Saturation field of competing exchange on the triangle-decorated hyperhoneycomb lattice, J = (1, 0.8, 1, −2)

Spins 1/2 sit on the infinite hyperhoneycomb lattice with an extra site joined to both ends of every bond. Its 3D cell has ten sites (A1 to A4, B1, B2, C1 to C4), and A4(0,0,1) is A4 shifted by (0,0,1) cells. Each cell's 18 bonds form four symmetry classes:
class 1, J₁ = 1: A1–A4(0,0,1), A2–A3 (original bonds, making dimers)
class 2, J₂ = 0.8: A1–B1, A2–B2, A3–B2, A4–B1(0,0,−1) (making three-site paths)
class 3, J₃ = 1: A1–A2, A1–A2(0,1,0), A3–A4, A3–A4(1,0,0) (original bonds, making chains)
class 4, J₄ = −2: A1–C1, A1–C2, A2–C1, A2–C2(0,−1,0), A3–C3(1,0,0), A3–C4, A4–C3, A4–C4 (making chains)
H = Σ J Sᵢ·Sⱼ − h Σ Sᶻᵢ counts each bond once, with ħ = 1. Bound h*, the least h at which the fully polarized state is a ground state.

Bounds are rounded outwards (lower ones down, upper ones up), and a tiny safety margin can shift even round values. Gaps come from the printed bounds.

Let p₁, p₂, p₃, p₄ average the singlet projector Π = 1/4 − S·S by class, and n average ν = 1/2 − Sᶻ. A cell's energy exceeds the polarized state's by −2p₁ − 3.2 p₂ − 4p₃ + 16p₄ + 10hn. Since 0 ≤ Πᵢⱼ ≤ νᵢ + νⱼ, and the antiferromagnetic couplings sum to 3.8 at A1, 1.6 at B1 and 0 at C1, h* ≤ 3.8.

Give a magnon, or one flipped spin, the amplitudes u = 1, −1, 1, −1, 0, 0, 0, 0, 0, 0 on A1, A2, A3, A4, B1, B2, C1, C2, C3, C4 in every cell. A bond's Π is then (Δu)²/2, and by class Σ(Δu)² is 2 × 2² = 8, 4 × 1² = 4, 4 × 2² = 16 and 8 × 1² = 8. So h* ≥ (8 + 0.8 × 4 + 16 − 2 × 8)/(2 × 4) = 7/5 = 1.4.

A search for compact bound states of two, three or four magnons found none that beats one magnon.

Spread the coefficients of −2p₁ − 3.2 p₂ − 4p₃ + 16p₄ + 10hn over a cluster to make an operator W, perhaps with added terms whose weights cancel over equivalent places. If W ≥ 0, then summing its symmetry copies shows that no state lies below the polarized one, so h* ≤ h. Here is one of 12 clusters tried with tuned weights, the best trade-off of bound and simplicity in its size range:
I, C1 with its two neighbours and two further sites: C1, A1, A2, B1, A4(0,0,1)
The table has the best h at which a search by Newton's method certified each, to 0.001, with the number of free weights in brackets.
cluster | sites | equal weights | tuned weights | added pair terms | added three-site terms | gap relative to 1.400 | seconds
I | 5 | 1.899 | 1.401 (4) | 1.401 (8) | 1.401 (10) | 0.071% | 0.6

At h = 1.41, number the sites of I from 1 to 5 and share out these weights evenly:
Π, class 1, total −2: −2 over 2–5
Π, class 2, total −3.2: −1.6 over 2–4; −1.6 over 4–5
Π, class 3, total −4: −4 over 2–3
Π, class 4, total 16: 8 over 1–2; 8 over 1–3
ν, A sites, total 5.64: 2.84 over 2; 0 over 3; 2.8 over 5
ν, B sites, total 2.82: 2.82 over 4
ν, C sites, total 5.64: 5.64 over 1
With 1 to 5 flipped spins, W's lowest levels are 0.013, 0.87, 4.1, 8.5, 14. Interval Cholesky factorization proves W ≥ 0.013 outside the polarized state, where it vanishes, so h* ≤ 1.41. The table's 1.401 comes from a separate certificate at that h, with the weights tuned to seven decimals.

The best upper bound is the table's entry for I with tuned weights, whose certificate isn't printed. So 1.400 ≤ h* ≤ 1.401. The two sides are only 0.001 apart.